Charge transfer with three strictly correlated electrons on 8 sites of a face-centred cubic lattice

A finite lattice model has three electrons, at most one per site. With coordinates in units of 1/√2, the sites are A (1,0,0), B (2,0,1), C (4,0,1), D (3,1,1), E (1,0,2), F (3,0,2), G (0,1,2), H (2,1,2). The Coulomb pair energy 100/r is rounded to w = 100, 71, 58, 50, 45, 33 at squared distances r² = 1, 2, 3, 4, 5, 9. For 0 ≤ x ≤ 0.45 the mean occupations are ρ = A 0.05 + x, B 0.4, C 0.45 − x, D 0.4, E 0.25, F 1 − x, G 0.05 + x, H 0.4. A plan is a mixture of configurations (lists of occupied sites) with these means, and V(x) is the least mean repulsion of any plan.

The pair energies are
    B  C   D   E   F   G   H
A 100 45  58  71  50  58  58
B     71 100 100 100  58 100
C        100  45 100  33  58
D             58 100  45 100
E                 71 100 100
F                     45 100
G                         71

Lower bounds. For a potential u on the sites, let c be the least of repulsion minus summed u over the 56 configurations. Averaging over a plan gives V(x) ≥ c + Σ u_i ρ_i(x), a line of slope u_A + u_G − u_C − u_F. Each u below is optimal at the stated x, and a configuration that attains c is in brackets.
1. At x = 0, u = (18, 110, 68, 97, 39, 139, 0, 97) has c = 208 − 254 = −46 (ADF) and Σuρ = 301.85 − 189x, so V ≥ 255.85 − 189x.
2. At x = 0.45, u = (12, 67, 0, 54, 59, 54, 20, 80) has c = 187 − 125 = 62 (ADE) and Σuρ = 150.75 − 22x, so V ≥ 212.75 − 22x.
3. Lines 1 and 2 cross at x ≈ 0.26, where u = (18, 86, 26, 73, 39, 73, 0, 73) has c = 161 − 117 = 44 (ACH) and Σuρ = 188.15 − 81x, so V ≥ 232.15 − 81x.
4. Lines 1 and 3 cross at x ≈ 0.22, where u = (18, 86, 60, 73, 39, 107, 0, 73) has c = 195 − 185 = 10 (ACF) and Σuρ = 237.45 − 149x, so V ≥ 247.45 − 149x.
5. Lines 2 and 3 cross at x ≈ 0.33, where u = (10, 78, 5, 52, 52, 52, 0, 73) has c = 161 − 88 = 73 (ACH) and Σuρ = 148.95 − 47x, so V ≥ 221.95 − 47x.
6. Lines 1 and 4 cross at x = 0.21, where u = (18, 94, 68, 81, 39, 123, 0, 81) has c = 195 − 209 = −14 (ACF) and Σuρ = 266.65 − 173x, so V ≥ 252.65 − 173x.
7. Lines 2 and 5 cross at x ≈ 0.37, where u = (5, 62, 0, 47, 47, 47, 6, 68) has c = 161 − 73 = 88 (ACH) and Σuρ = 130.1 − 36x, so V ≥ 218.1 − 36x.
8. Lines 2 and 7 cross at x ≈ 0.38, where u = (10, 67, 0, 52, 57, 52, 16, 78) has c = 187 − 119 = 68 (ADE) and Σuρ = 146.35 − 26x, so V ≥ 214.35 − 26x.

Upper bounds. At both ends, and wherever the highest line changes, a plan attains it:
x = 0: 0.3 CFH + 0.25 DEF + 0.15 BCF + 0.15 BDF + 0.05 AFH + 0.05 BFG + 0.05 BFH costs 0.3·258 + 0.25·229 + 0.15·271 + 0.15·300 + 0.05·208 + 0.05·203 + 0.05·300 = 255.85.
Lines 1 and 6, x = 3.2/16 = 0.2: 0.25 DEF + 0.2 BCH + 0.2 BFG + 0.15 AFH + 0.1 ADF + 0.05 CFH + 0.05 DFG costs 0.25·229 + 0.2·229 + 0.2·203 + 0.15·208 + 0.1·208 + 0.05·258 + 0.05·190 = 218.05.
Lines 6 and 4, x = 5.2/24 = 13/60: 7/30 DEF + 13/60 BCH + 11/60 AFH + 11/60 BFG + 1/12 ADF + 1/12 DFG + 1/60 CEF costs (7/30)·229 + (13/60)·229 + (11/60)·208 + (11/60)·203 + (1/12)·208 + (1/12)·190 + (1/60)·216 = 1291/6.
Lines 4 and 3, x = 15.3/68 = 0.225: 0.25 DEF + 0.2 BCH + 0.2 BFG + 0.175 AFH + 0.075 ADF + 0.075 DFG + 0.025 ACH costs 0.25·229 + 0.2·229 + 0.2·203 + 0.175·208 + 0.075·208 + 0.075·190 + 0.025·161 = 213.925.
Lines 3 and 5, x = 10.2/34 = 0.3: 0.25 AFH + 0.25 DEF + 0.2 BFG + 0.15 BDG + 0.1 ACH + 0.05 BCH costs 0.25·208 + 0.25·229 + 0.2·203 + 0.15·203 + 0.1·161 + 0.05·229 = 207.85.
Lines 5 and 7, x = 3.85/11 = 0.35: 0.3 AFH + 0.2 BDG + 0.2 BFG + 0.15 DEF + 0.05 ACH + 0.05 ADE + 0.05 CEH costs 0.3·208 + 0.2·203 + 0.2·203 + 0.15·229 + 0.05·161 + 0.05·187 + 0.05·203 = 205.5.
Lines 7 and 8, x = 3.75/10 = 0.375: 0.325 AFH + 0.2 BDG + 0.2 BFG + 0.1 ADE + 0.1 DEF + 0.05 CEH + 0.025 CGH costs 0.325·208 + 0.2·203 + 0.2·203 + 0.1·187 + 0.1·229 + 0.05·203 + 0.025·162 = 204.6.
Lines 8 and 2, x = 1.6/4 = 0.4: 0.3 AFH + 0.2 BFG + 0.15 ADE + 0.15 BDG + 0.1 DEF + 0.05 BGH + 0.05 CGH costs 0.3·208 + 0.2·203 + 0.15·187 + 0.15·203 + 0.1·229 + 0.05·229 + 0.05·162 = 203.95.
x = 0.45: 0.25 ADE + 0.25 AFH + 0.2 BFG + 0.15 BGH + 0.1 DFG + 0.05 BDG costs 0.25·187 + 0.25·208 + 0.2·203 + 0.15·229 + 0.1·190 + 0.05·203 = 202.85.
Mixing neighbouring plans attains it in between, so V is exact throughout. Its greatest sag below its end-to-end chord is 15.43, and relative to that the largest gap was 27% with 2 lines, 6.3% with 3 or 4, 1.3% with 5 or 6 and 0.46% with 7.

At a kink two potentials are optimal, so their difference stops a combination of counts n from fluctuating:
x | slope | in every optimal plan
0.2 | −189 → −173 | n(ACEG) = 1
13/60 | −173 → −149 | n(AEG) − n(F) = 0
0.225 | −149 → −81 | n(CF) = 1
0.3 | −81 → −47 | 34n(E) + 21n(GH) + 13n(AB) = 34, and also n(ABE) = 1
0.35 | −47 → −36 | n(G) − n(B) = 0
0.375 | −36 → −26 | n(EGH) − n(C) = 1
0.4 | −26 → −22 | n(G) − n(BC) = 0
For any bias b between −149 and −81, V(x) − bx is least at x = 0.225.